A lower bound worked in full for NPO with N–P–O at 135°, (4e, 3o)

The model geometry is linear, with these bond lengths in Å: P–N 1.49; P–O 1.48. From there the angle N–P–O is set to 135°. H is the Coulomb Hamiltonian of 4 electrons in the 3 natural orbitals of a ¹A′ CASSCF/cc-pVDZ solution, with 13 inner orbitals (12 a′, 1 a″) kept full.

Orbitals (Cs labels; main atomic weights):
1 (a″): π(P–O); O 2p 80%, P 3p 18%
2 (a″): π(P–N); N 2p 69%, P 3p 22%
3 (a″): π*(P–N, P–O); P 3p 54%, N 2p 30%

With E_pq = Σ_σ a†_pσ a_qσ, and leaving out the constant energy of the nuclei and inner orbitals, H = Σ h_pq E_pq + ½ Σ (pq|rs)(E_pq E_rs − δ_qr E_ps). The integrals below, rounded to whole millihartrees (mEh), define this finite model, whose lower bounds say nothing about the continuum. Those not related to them by permutation symmetry are zero.
h₁₁ = −1669, h₂₂ = −1469, h₃₃ = −1125, h₁₂ = 3, h₁₃ = −47, h₂₃ = −26
(11|11) = 624, (22|22) = 512, (33|33) = 464, (11|22) = 253, (11|33) = 305, (22|33) = 466
(12|12) = 26, (13|13) = 46, (23|23) = 140
(11|12) = −74, (11|13) = 90, (11|23) = −67, (12|13) = −33, (12|22) = 31, (12|23) = 11, (12|33) = 22, (13|22) = −19, (13|23) = 3, (13|33) = −17, (22|23) = 120, (23|33) = 81

Enclose its lowest singlet energy E by a trial state and a certificate short enough to check.

Energy bounds are rounded outwards (lower ones down, upper ones up), and floors on eigenvalues are rounded down. Gaps come from the printed energies.

The determinant Φ with occupations |220⟩ has E₀ = 2h₁₁ + 2h₂₂ + (11|11) + (22|22) + 4(11|22) − 2(12|12) = −4180. These orthogonal functions have its spin:
E₃₂²Φ/2, with coupling to Φ (23|23) = 140, lies −2h₂₂ + 2h₃₃ − (22|22) + (33|33) − 4(11|22) + 4(11|33) + 2(12|12) − 2(13|13) = 808 above it
E₃₁²Φ/2, with coupling to Φ (13|13) = 46, lies −2h₁₁ + 2h₃₃ − (11|11) + (33|33) − 4(11|22) + 4(22|33) + 2(12|12) − 2(23|23) = 1552 above it
On Φ and these, H − E₀ has the lower triangle [0; 140, 808; 46, 26, 1552]. The coefficients 1, −0.17, −0.03 give E ≤ −4180 − 25.3468/1.0298 ≤ −4204.61. Full CI, which is numerically exact, gives E ≤ −4204.644, so the correlation energy E₀ − E is 24.644 mEh.

On 4 electrons, H is a sum over pairs of K = (h + h′)/3 + v, where h and h′ act on the pair's two electrons and v is their repulsion. A singlet has on average 3 singlet and 3 triplet pairs. Each costs at least K's lowest eigenvalue for its spin (the D condition). The normalized pair 11 has 2×(−1669)/3 + 624 = −488.7, and 12 has (−1669 − 1469)/3 + 253 ± 26. Here are K's blocks, as rounded lower triangles, each with a floor on its eigenvalues that was proved by exact elimination.
Singlet 11, 12, 13, 22, 23, 33: [−488.7; −103.2, −767.0; 105.1, −108.7, −580.3; 26.0, 45.3, 15.6, −467.3; −46.7, −23.7, 26.0, 157.4, −258.7; 46.0, 4.2, −46.2, 140.0, 102.3, −286.0] ≥ −837.9
Triplet 12, 13, 23: [−819.0; −42.7, −672.3; 45.7, 20.0, −538.7] ≥ −838.7
So E ≥ −3×837.9 − 3×838.7 = −5029.8, a gap of 3348% of the correlation energy.

Holes give the Q condition. The full shell has the Fock elements F₁₁ = −1669 + 624 + 2×253 − 26 + 2×305 − 46 = −1, F₂₂ = −1469 + 512 + 2×253 − 26 + 2×466 − 140 = 315, F₃₃ = −1125 + 464 + 2×305 − 46 + 2×466 − 140 = 695, F₁₂ = 1, F₁₃ = −23 and F₂₃ = 74, and the energy tr(h + F) = −3254. Its 2 holes have −F for h and the same repulsion, and form one singlet pair.
Singlet 11, 12, 13, 22, 23, 33: [626.00; −106.07, −35.00; 159.81, −174.00, −343.00; 26.00, 42.43, 15.56, −118.00; −46.67, 15.00, 24.00, 65.05, −404.00; 46.00, 4.24, 8.49, 140.00, 9.90, −926.00] ≥ −950.65
So E ≥ −3254 − 950.65 = −4204.65, which is exact but for rounding, since any state of one pair is allowed.